Slicing a valley into transverse oscillators

(a) A particle in two dimensions has H = −∇² + V with V = x⁴/2 − x³ + (3x² + 1)²(y − x)² (ħ²/2m = 1). E₀ is its lowest energy. Bound E₀ from below by solving for y at fixed x, and from above by a trial state.
(b) As in (a), with V = x⁴/2 − 2x³ + (3x² + 1)²(y − x)².
(c) As in (a), with V = x⁴/2 − 3x³ + (3x² + 1)²(y − x)².

Bounds are rounded outwards (lower ones down, upper ones up). Gaps and percentages come from the rounded numbers as printed.

(a) At fixed x the y oscillator has energy at least 3x² + 1. So E₀ is at least the lowest level of a particle on the line, for which now V = x⁴/2 − x³ + 3x² + 1. For real W(x), integrating ‖ψ′ + Wψ‖² by parts gives H = A†A + U, with A = d/dx + W and U = V + W′ − W². As A†A ≥ 0, E₀ ≥ inf U, and a number lies under U if the difference can be written with no negative term.

With W = ax, U = x⁴/2 − x³ + (3 − a²)x² + a + 1, and inf U is largest near a = 1.58. For W = 3x/2,
  W′ = 3/2 and W² = 9x²/4
  U = x⁴/2 − x³ + 3x²/4 + 5/2
  U − 5/2 = x⁴/2 − x³ + 3x²/4 = (1/2)x²(x − 1)² + x²/4 ≥ 0
so E₀ ≥ 5/2 = 2.5.

With W = kx² + bx + a, U = (1/2 − k²)x⁴ − (2bk + 1)x³ + (−2ak − b² + 3)x² + (2k − 2ab)x − a² + b + 1, and inf U is largest near a = −0.141, b = 1.78 and k = −0.222. For W = −x²/6 + 11x/6 − 1/6,
  W′ = 11/6 − x/3 and W² = x⁴/36 − 11x³/18 + 41x²/12 − 11x/18 + 1/36
  U = 17x⁴/36 − 7x³/18 − 5x²/12 + 5x/18 + 101/36
  U − 21/8 = (x − 1)²[(25/54)(x + 3/5)² + x²/108] + (1/18)(x + 1/2)² ≥ 0
so E₀ ≥ 21/8 > 2.62.

Upper bound, in the plane. Under ψ², let x and y − κx be independent Gaussians with variances α and β, and means x₀ and 0. The Gaussian has ⟨H⟩ = 1/(4α) + 1/(4β) + κ²/(4β) + x₀⁴/2 − x₀³ + 3x₀²α − 3x₀α + 3α²/2 + β(9x₀⁴ + 54x₀²α + 6x₀² + 27α² + 6α + 1) + (1 − κ)²(9x₀⁶ + 135x₀⁴α + 6x₀⁴ + 405x₀²α² + 36x₀²α + 135α³ + x₀² + 18α² + α), and α = 1/6, β = 1/3, κ = 2/3 and x₀ = 0 give E₀ ≤ 3/2 + 3/4 + 1/3 + 1/24 + 11/12 + 31/216 = 199/54 < 3.69.

So 2.62 ≤ E₀ ≤ 3.69, a gap of 25% of the zero-point energy (4.32). Numerically (uncertified) E₀ ≈ 3.477. On the same scale the lower bounds 2.50 and 2.62 miss it by 23% and 20%, and the upper by 4.9%. The problem on the line has its level near 2.794, so slicing causes 80% of the best lower bound's miss.

(b) At fixed x the y oscillator has energy at least 3x² + 1. So E₀ is at least the lowest level of a particle on the line, for which now V = x⁴/2 − 2x³ + 3x² + 1.

With W = ax, U = x⁴/2 − 2x³ + (3 − a²)x² + a + 1, and inf U is largest near a = 1.00. For W = x,
  W′ = 1 and W² = x²
  U = x⁴/2 − 2x³ + 2x² + 2
  U − 2 = x⁴/2 − 2x³ + 2x² = (1/2)x²(x − 2)² ≥ 0
so E₀ ≥ 2.

With W = bx² + ax, U = (1/2 − b²)x⁴ − (2ab + 2)x³ + (3 − a²)x² + 2bx + a + 1, and inf U is largest near a = 1.27 and b = −0.251. For W = 4x/3 − x²/3,
  W′ = 4/3 − 2x/3 and W² = x⁴/9 − 8x³/9 + 16x²/9
  U = 7x⁴/18 − 10x³/9 + 11x²/9 − 2x/3 + 7/3
  U − 13/6 = 7x⁴/18 − 10x³/9 + 11x²/9 − 2x/3 + 1/6 = (x − 1)²[(1/6)(x − 1)² + 2x²/9] ≥ 0
so E₀ ≥ 13/6 > 2.16.

With W = kx² + bx + a, U = (1/2 − k²)x⁴ − (2bk + 2)x³ + (−2ak − b² + 3)x² + (2k − 2ab)x − a² + b + 1, and inf U is largest near a = −0.336, b = 1.63 and k = −0.500. For W = −x²/2 + 3x/2 − 1/4,
  W′ = 3/2 − x and W² = x⁴/4 − 3x³/2 + 5x²/2 − 3x/4 + 1/16
  U = x⁴/4 − x³/2 + x²/2 − x/4 + 39/16
  U − 19/8 = x⁴/4 − x³/2 + x²/2 − x/4 + 1/16 = (1/4)x²(x − 1)² + (1/4)(x − 1/2)² ≥ 0
so E₀ ≥ 19/8 > 2.37.

Upper bound, in the plane. The Gaussian has ⟨H⟩ = 1/(4α) + 1/(4β) + κ²/(4β) + x₀⁴/2 − 2x₀³ + 3x₀²α − 6x₀α + 3α²/2 + β(9x₀⁴ + 54x₀²α + 6x₀² + 27α² + 6α + 1) + (1 − κ)²(9x₀⁶ + 135x₀⁴α + 6x₀⁴ + 405x₀²α² + 36x₀²α + 135α³ + x₀² + 18α² + α), and α = 1/6, β = 1/3, κ = 2/3 and x₀ = 0 give E₀ ≤ 3/2 + 3/4 + 1/3 + 1/24 + 11/12 + 31/216 = 199/54 < 3.69.

So 2.37 ≤ E₀ ≤ 3.69, a gap of 7.8% of the zero-point energy (16.9). Numerically (uncertified) E₀ ≈ 3.381. On the same scale the lower bounds 2.00, 2.16 and 2.37 miss it by 8.2%, 7.2% and 6.0%, and the upper by 1.8%. The problem on the line has its level near 2.586, so slicing causes 79% of the best lower bound's miss.

(c) At fixed x the y oscillator has energy at least 3x² + 1. So E₀ is at least the lowest level of a particle on the line, for which now V = x⁴/2 − 3x³ + 3x² + 1.

With W = bx² + ax, U = (1/2 − b²)x⁴ − (2ab + 3)x³ + (3 − a²)x² + 2bx + a + 1, and inf U is largest near a = −2.27 and b = 0.635. For W = x²/2 − 2x,
  W′ = x − 2 and W² = x⁴/4 − 2x³ + 4x²
  U = x⁴/4 − x³ − x² + x − 1
  U + 61/4 = x⁴/4 − x³ − x² + x + 57/4 = (1/4)(x² − 2x − 5)² + (1/2)(x − 4)² ≥ 0
so E₀ ≥ −61/4 > −15.3.

With W = kx² + bx + a, U = (1/2 − k²)x⁴ − (2bk + 3)x³ + (−2ak − b² + 3)x² + (2k − 2ab)x − a² + b + 1, and inf U is largest near a = −2.41, b = −1.79 and k = 0.678. For W = x²/2 − x − 3,
  W′ = x − 1 and W² = x⁴/4 − x³ − 2x² + 6x + 9
  U = x⁴/4 − 2x³ + 5x² − 5x − 9
  U + 68/5 = x⁴/4 − 2x³ + 5x² − 5x + 23/5 = (1/4)(x² − 4x + 3/2)² + (1/4)(x − 4)² + 3/80 ≥ 0
so E₀ ≥ −68/5 = −13.6.

Upper bound, in the plane. The Gaussian has ⟨H⟩ = 1/(4α) + 1/(4β) + κ²/(4β) + x₀⁴/2 − 3x₀³ + 3x₀²α − 9x₀α + 3α²/2 + β(9x₀⁴ + 54x₀²α + 6x₀² + 27α² + 6α + 1) + (1 − κ)²(9x₀⁶ + 135x₀⁴α + 6x₀⁴ + 405x₀²α² + 36x₀²α + 135α³ + x₀² + 18α² + α), and α = 1/3, β = 1/3, κ = 1 and x₀ = 1/3 give E₀ ≤ 3/4 + 3/4 + 3/4 − 67/81 + 79/27 = 1409/324 < 4.4.

So −13.6 ≤ E₀ ≤ 4.4, a gap of 26% of the zero-point energy (68.9). Numerically (uncertified) E₀ ≈ 0.52. On the same scale the lower bounds −15.3 and −13.6 miss it by 23% and 20%, and the upper by 5.6%. The problem on the line has its level near −13.02, so slicing causes 96% of the best lower bound's miss.